Sums of squares for a spin-½ chain with XX, ZZ and Z terms

Each site n ∈ ℤ has a spin ½, with Pauli matrices Xₙ, Yₙ, Zₙ, and

H = Σₙ [XₙXₙ₊₁ + 0.5 ZₙZₙ₊₁ − 1.5 Zₙ].

Bound the ground-state energy per site, e, by writing H as a constant plus squares.

Bounds are rounded outwards (lower ones down, upper ones up), but values after ≈ are rounded to the nearest. Gaps come from the printed numbers.

Term by term, e ≥ −3. Anticommuting terms do better: (X₁X₂ − 1.5Z₁)² = 3.25, which leaves 0.5Z₁Z₂, so e ≥ −√3.25 − 0.5 ≥ −2.303.

A square A†A has a nonnegative mean, and a Pauli string's lies in [−1, 1]. Write ≃ for equality once summed over translates.
A = 9 − 6Z₁ − 6Z₂ + 8X₁X₂ has A†A = 217 − 108Z₁ − 108Z₂ + 144X₁X₂ + 72Z₁Z₂ ≃ 217 − 216Z₁ + 144X₁X₂ + 72Z₁Z₂.
The summand of H is then ≃ (1/144) A†A − 217/144, so e ≥ −217/144 ≈ −1.5069.

A better choice:
B = 7 − 4Z₁ − 4Z₂ + 5X₁X₂ + 2Z₁Z₂ has B†B = 110 − 72Z₁ − 72Z₂ + 70X₁X₂ − 20Y₁Y₂ + 60Z₁Z₂ ≃ 110 − 144Z₁ + 70X₁X₂ − 20Y₁Y₂ + 60Z₁Z₂.
C = 8 − 3Z₁ − 3Z₂ + 6X₁X₂ + 2Y₁Y₂ has C†C = 122 − 48Z₁ − 48Z₂ + 96X₁X₂ + 32Y₁Y₂ − 6Z₁Z₂ ≃ 122 − 96Z₁ + 96X₁X₂ + 32Y₁Y₂ − 6Z₁Z₂.
D = 8 − 3Z₂ + 3Z₁Z₂ + 6X₂X₃ + 2Y₂Y₃ has D†D = 122 − 18Z₁ − 48Z₂ + 48Z₁Z₂ + 96X₂X₃ + 32Y₂Y₃ − 24Z₂Z₃ ≃ 122 − 66Z₁ + 96X₁X₂ + 32Y₁Y₂ + 24Z₁Z₂.
The summand of H is then ≃ 0.0077 B†B + 0.0025 C†C + 0.0023 D†D − 1.4326 + 0.0006 Z₁ + 0.0002 X₁X₂ + 0.0004 Y₁Y₂ − 0.0022 Z₁Z₂, so e ≥ −1.4326 − 0.0006 − 0.0002 − 0.0004 − 0.0022 = −1.436.

A better choice:
E = 7 − 2Z₁ − 3Z₂ + 5X₁X₂ + Y₁Y₂ + Z₂Z₃Z₄ has E†E = 89 − 28Z₁ − 42Z₂ + 70X₁X₂ + 14Y₁Y₂ + 2Z₁Z₂ − 6Z₃Z₄ + 14Z₂Z₃Z₄ − 4Z₁Z₂Z₃Z₄ ≃ 89 − 70Z₁ + 70X₁X₂ + 14Y₁Y₂ − 4Z₁Z₂ + 14Z₁Z₂Z₃ − 4Z₁Z₂Z₃Z₄.
F = 11 − 6Z₁ − 6Z₂ + 8X₁X₂ + 4Z₁Z₂ has F†F = 273 − 180Z₁ − 180Z₂ + 176X₁X₂ − 64Y₁Y₂ + 160Z₁Z₂ ≃ 273 − 360Z₁ + 176X₁X₂ − 64Y₁Y₂ + 160Z₁Z₂.
G = 11 − 4Z₂ − 5Z₃ + 2Z₁Z₂ + 8X₂X₃ + 2Y₂Y₃ + 2Z₃Z₄ has G†G = 238 − 16Z₁ − 88Z₂ − 110Z₃ − 20Z₄ + 44Z₁Z₂ + 176X₂X₃ + 44Y₂Y₃ + 8Z₂Z₃ + 44Z₃Z₄ − 20Z₁Z₂Z₃ − 16Z₂Z₃Z₄ + 8Z₁Z₂Z₃Z₄ ≃ 238 − 234Z₁ + 176X₁X₂ + 44Y₁Y₂ + 96Z₁Z₂ − 36Z₁Z₂Z₃ + 8Z₁Z₂Z₃Z₄.
The summand of H is then ≃ 0.0043 E†E + 0.00217 F†F + 0.00177 G†G − 1.39637 − 0.00362 Z₁ + 0.00556 X₁X₂ + 0.0008 Y₁Y₂ + 0.00008 Z₁Z₂ + 0.00352 Z₁Z₂Z₃ + 0.00304 Z₁Z₂Z₃Z₄, so e ≥ −1.41299, after subtracting the sizes of the leftover strings.

Matrix-product states of bond dimension χ give e ≤ −1.38027 (χ = 2) and −1.38030 (χ = 4 to 32). From its unrounded means, the best has ⟨E†E⟩ = 1.81, ⟨F†F⟩ = 1.75 and ⟨G†G⟩ = 5.95. With their weights these contribute 0.0078 + 0.0038 + 0.0105 = 0.0221 to its excess of about 0.0327 over −1.41299, and the leftover strings the rest. The best product state found has −1.37500, which puts the correlation energy at about 0.00530. Gaps to −1.38030 below are fractions of that.

A semidefinite program finds the best squares built from all strings, of limited length, in a window of sites, with leftover terms of H bounded by their size:

most factors | most sites spanned | window | strings | e ≥ | gap | time
1 | 1 | 4 | 13 | −1.824 | 84× | 0.02 s
1 | 1 | 12 | 37 | −1.813 | 82× | 0.02 s
2 | 2 | 4 | 40 | −1.402 | 409% | 0.02 s
2 | 2 | 10 | 112 | −1.3868 | 123% | 0.1 s
2 | 3 | 6 | 100 | −1.3847 | 83% | 0.09 s
3 | 3 | 4 | 112 | −1.402 | 409% | 0.06 s
3 | 3 | 6 | 208 | −1.3824 | 40% | 0.6 s
2 | 3 | 10 | 184 | −1.3822 | 36% | 0.4 s
3 | 3 | 8 | 304 | −1.38092 | 12% | 3 s
3 | 4 | 6 | 397 | −1.3824 | 40% | 3 s

So −1.38092 ≤ e ≤ −1.38030. The lower bound comes from the row (3, 3, 8), by a separate certificate that is not printed. The row (2, 3, 10) falls from −1.3822 to −1.3829 when the squares may not use XₙXₙ₊₂ anywhere, −1.3826 without ZₙZₙ₊₁, −1.3826 without Zₙ, −1.3826 without XₙXₙ₊₁, −1.3825 without YₙXₙ₊₁, −1.3825 without XₙYₙ₊₁, −1.3824 without Yₙ and −1.3824 without Xₙ. Other strings, which it uses no more than these, were not tested.

uncertified mean | best row's optimum | trial state
XₙXₙ₊₁ | −0.765 | −0.763
ZₙZₙ₊₁ | 0.130 | 0.147
Zₙ | 0.454 | 0.460
YₙYₙ₊₁ | −0.097 | −0.083
ZₙZₙ₊₁Zₙ₊₂ | −0.030 | 0.005
ZₙZₙ₊₁Zₙ₊₂Zₙ₊₃ | −0.083 | −0.038